Temple and Schur bounds for Ni₂Fe₂ as a butterfly

Sites 1, 2 are Ni²⁺ (s = 1); sites 3, 4 are Fe³⁺ (s = 5/2). H = Σ J Sᵢ·Sⱼ over 5 bonds (model values, cm⁻¹):
J = 25 on 1–2
J = 10 on 1–4, 2–3, 2–4
J = 8 on 1–3
Bound E(S), the lowest energy of total spin S, and find the ground state's spin.

Bounds are rounded outwards (lower ones down, upper ones up), and the squared elements w and the terms of Schur's sum are rounded up. Errors and differences come from the printed numbers.

With S(…) summing spins, H is H₀ = 25 S₁·S₂ + 10 S(1,2)·S(3,4) plus V = −2 S₁·S₃. If S(1,2) and S(3,4) have spins a and b, H₀ has Kambe's levels ε = 7.5 a(a+1) − 5 b(b+1) + 5 S(S+1) − 50. Also −2 S₁·S₃ ≥ −2×1×(5/2) = −5.

By Weyl, a sector's nth level is at least its nth ε − 5; ρ is this bound for n = 2. Its first Kambe state has ⟨H⟩ = η ≥ E, where each bond of V adds J × projection factors × the dot product of the groups it joins. V's squared elements w to other states follow from 6j symbols, and only nonzero ones are listed. Temple gives E ≥ η − Σw/(ρ − η) if η < ρ. The Schur complement gives E ≥ L if L < ρ and Σ w/(ε − 5 − L) ≤ η − L.

S = 3, 9 multiplets: (a, b) = (2, 5) at ε = −95, (1, 4) at −75, (0, 3) at −50, (2, 4) at −45, …
  η = −95 − 2×(1/2)×(1/2)×(−12) = −89, and ρ = −80.
  To (1, 4) at −75: w = 2²×55/72 < 3.056
  To (2, 4) at −45: w = 2²×11/24 < 1.834
  Temple: E ≥ −89 − 4.89/9 ≥ −89.544.
  Schur: L = −89.373 works, as 3.056/9.373 + 1.834/39.373 ≤ 0.3261 + 0.0466 = 0.3727 ≤ 0.373.

S = 4, 8 multiplets: (a, b) = (1, 5) at ε = −85, (2, 5) at −55, (0, 4) at −50, (1, 4) at −35, …
  η = −85 − 2×(1/2)×(1/2)×(−6) = −82, and ρ = −60.
  To (2, 5) at −55: w = 2²×3/2 = 6
  To (0, 4) at −50: w = 2²×55/54 < 4.075
  To (1, 4) at −35: w = 2²×11/36 < 1.223
  To (2, 4) at −5: w = 2²×7/108 < 0.2593
  Temple: E ≥ −82 − 11.5573/22 ≥ −82.526.
  Schur: L = −82.449 works, as 6/22.449 + 4.075/27.449 + 1.223/42.449 + 0.2593/72.449 ≤ 0.2673 + 0.1485 + 0.0289 + 0.0036 = 0.4483 ≤ 0.449.

Diagonalization certifies −89.236944 ≤ E(3) ≤ −89.236943. Errors from that upper end, relative to η − E ≈ −89 + 89.236943 = 0.236943, with Schur and Ritz keeping the lowest Kambe states exactly:
  Weyl: ≥ −100 (4542%)
  Temple: ≥ −89.544 (130%)
  1 state: ≥ −89.373 (57%), ≤ −89 (100%)
  2 states: ≥ −89.248 (4.7%), ≤ −89.183 (23%)
  3 states: ≥ −89.248 (4.7%), ≤ −89.185 (22%)
  5 states: ≥ −89.236945 (<0.01%), ≤ −89.236936 (<0.01%)
Second-order perturbation theory, −89 − 3.056/20 − 1.834/50 ≈ −89.189, is too high by 20% of η − E.

For other spins Weyl gives E(2) ≥ −80 from (2, 4), E(1) ≥ −60 from (1, 2), E(0) ≥ −55 from (0, 0), and no less for the rest. So S = 3 is lowest, by between −82.449 + 89.236943 = 6.787943 and −82 + 89.236944 = 7.236944 cm⁻¹.